A local energy with a node for a linear-plus-quartic potential in two dimensions

(a) A particle in two dimensions has H = −∇² + V with V = r⁴/2 − 4r (ħ²/2m = 1). E₀ < E₁ < … are its levels with angular momentum ℓ = 1. Bound the excited level E₁.
(b) As in (a), with V = 4r⁴ − 4r.

Bounds are rounded outwards (lower ones down, upper ones up). Gaps and percentages come from the rounded numbers as printed.

(a) Writing ψ = re^(iθ)f(r) makes f a radial function in 4 dimensions, with ∇²f = f″ + 3f′/r and weight r³.

Let ξ = P exp(−∫W dr) have one node. States that vanish at ξ's node form a subspace of codimension one, on which Barta's argument works on each side, so E₁ ≥ inf U with U = Hξ/ξ = V + div W − W² + (2WP′ − ∇²P)/P and div W = W′ + 3W/r. W is chosen to cancel the pole, and primes mean d/dr.

Take P = r − 4/3 and W = 7r²/10 − 43/360. Then
  2WP′ − ∇²P = 7r²/5 − 43/180 − 3/r = (7r/5 + 28/15 + 9/(4r))(r − 4/3)
  V + div W − W² = r⁴/100 + 301r²/1800 − r/2 − 1849/129600 − 43/(120r)
  U = r⁴/100 + 301r²/1800 + 9r/10 + 240071/129600 + 227/(120r)
  r(U − 14/3) = r⁵/100 + 301r³/1800 + 9r²/10 − 364729r/129600 + 227/120 = r(r − 4/3)²(r²/100 + 2r/75 + 397/1800) + (389/270)(r − 9/8)² + 61r/1728 + 131/1920 ≥ 0
so E₁ ≥ 14/3 > 4.66.

Upper bound. The eigenvalues of H on any two-dimensional subspace, its Ritz values, lie above E₀ and E₁ in turn. Take φ = r³ e^(−4r) and the orthogonal χ = (r − 5/4)φ. Matrix elements are taken as (g, Hh) = ∫(g′h′ + Vgh). Averaging over the normalized φ², ⟨rⁿ⁺¹⟩/⟨rⁿ⟩ = (n + 10)/8, so ⟨1/r²⟩ = 8/9, ⟨1/r⟩ = 8/9, ⟨r⟩ = 5/4, ⟨r²⟩ = 55/32, ⟨r³⟩ = 165/64, ⟨r⁴⟩ = 2145/512, ⟨r⁵⟩ = 15015/2048 and ⟨r⁶⟩ = 225225/16384. Then
  (φ, Hφ) = ⟨r⁴/2 − 4r + 16 − 24/r + 9/r²⟩ = 2145/1024 − 5 + 16 − 64/3 + 8 = −733/3072
  (φ, Hχ) = ⟨r⁵/2 − 5r⁴/8 − 4r² + 21r − 48 + 42/r − 45/(4r²)⟩ = 15015/4096 − 10725/4096 − 55/8 + 105/4 − 48 + 112/3 − 10 = −1501/6144
  (χ, Hχ) = ⟨r⁶/2 − 5r⁵/4 + 25r⁴/32 − 4r³ + 26r² − 313r/4 + 111 − 135/(2r) + 225/(16r²)⟩ = 225225/32768 − 75075/8192 + 53625/16384 − 165/16 + 715/16 − 1565/16 + 111 − 60 + 25/2 = 34223/32768
  ‖χ‖² = ⟨r² − 5r/2 + 25/16⟩ = 55/32 − 25/8 + 25/16 = 5/32
The Ritz values solve (E + 733/3072)(E − 34223/5120) = 2253001/5898240, so E₀ ≤ 24751/7680 − √((53167/15360)² + 2253001/5898240) < −0.29 and E₁ ≤ 24751/7680 + √((53167/15360)² + 2253001/5898240) < 6.74.

So 4.66 ≤ E₁ ≤ 6.74, a gap of 34% of the spacing E₁ − E₀ (6.09). Numerically (uncertified) E₁ ≈ 5.479. On the same scale the lower bound misses it by 13%, and the upper by 21%.

(b) Take P = r − 5/6 and W = 9r²/5 + 33r/50. Then
  2WP′ − ∇²P = 18r²/5 + 33r/25 − 3/r = (18r/5 + 108/25 + 18/(5r))(r − 5/6)
  V + div W − W² = 19r⁴/25 − 297r³/125 − 1089r²/2500 + 5r + 66/25
  U = 19r⁴/25 − 297r³/125 − 1089r²/2500 + 43r/5 + 174/25 + 18/(5r)
  r(U − 17) = 19r⁵/25 − 297r⁴/125 − 1089r³/2500 + 43r²/5 − 251r/25 + 18/5 = (r − 8/5)²[(r − 1)²(19r/25 + 22889/20250) + (361/810)(r − 299/380)²] + 399r²/100000 + 607r/6250 ≥ 0
so E₁ ≥ 17.

Upper bound. Take φ = r³ e^(−6r) and the orthogonal χ = (r − 5/6)φ. Averaging over the normalized φ², ⟨rⁿ⁺¹⟩/⟨rⁿ⟩ = (n + 10)/12, so ⟨1/r²⟩ = 2, ⟨1/r⟩ = 4/3, ⟨r⟩ = 5/6, ⟨r²⟩ = 55/72, ⟨r³⟩ = 55/72, ⟨r⁴⟩ = 715/864, ⟨r⁵⟩ = 5005/5184 and ⟨r⁶⟩ = 25025/20736. Then
  (φ, Hφ) = ⟨4r⁴ − 4r + 36 − 36/r + 9/r²⟩ = 715/216 − 10/3 + 36 − 48 + 18 = 1291/216
  (φ, Hχ) = ⟨4r⁵ − 10r⁴/3 − 4r² + 118r/3 − 72 + 42/r − 15/(2r²)⟩ = 5005/1296 − 3575/1296 − 55/18 + 295/9 − 72 + 56 − 15 = −113/648
  (χ, Hχ) = ⟨4r⁶ − 20r⁵/3 + 25r⁴/9 − 4r³ + 128r²/3 − 997r/9 + 111 − 45/r + 25/(4r²)⟩ = 25025/5184 − 25025/3888 + 17875/7776 − 55/18 + 880/27 − 4985/54 + 111 − 60 + 25/2 = 7319/5184
  ‖χ‖² = ⟨r² − 5r/3 + 25/36⟩ = 55/72 − 25/18 + 25/36 = 5/72
The Ritz values solve (E − 1291/216)(E − 7319/360) = 12769/29160, so E₀ ≤ 7103/540 − √((7751/1080)² + 12769/29160) < 6.0 and E₁ ≤ 7103/540 + √((7751/1080)² + 12769/29160) < 20.4.

So 17.0 ≤ E₁ ≤ 20.4, a gap of 27% of the spacing E₁ − E₀ (12.8). Numerically (uncertified) E₁ ≈ 18.11. On the same scale the lower bound misses it by 8.7%, and the upper by 18%.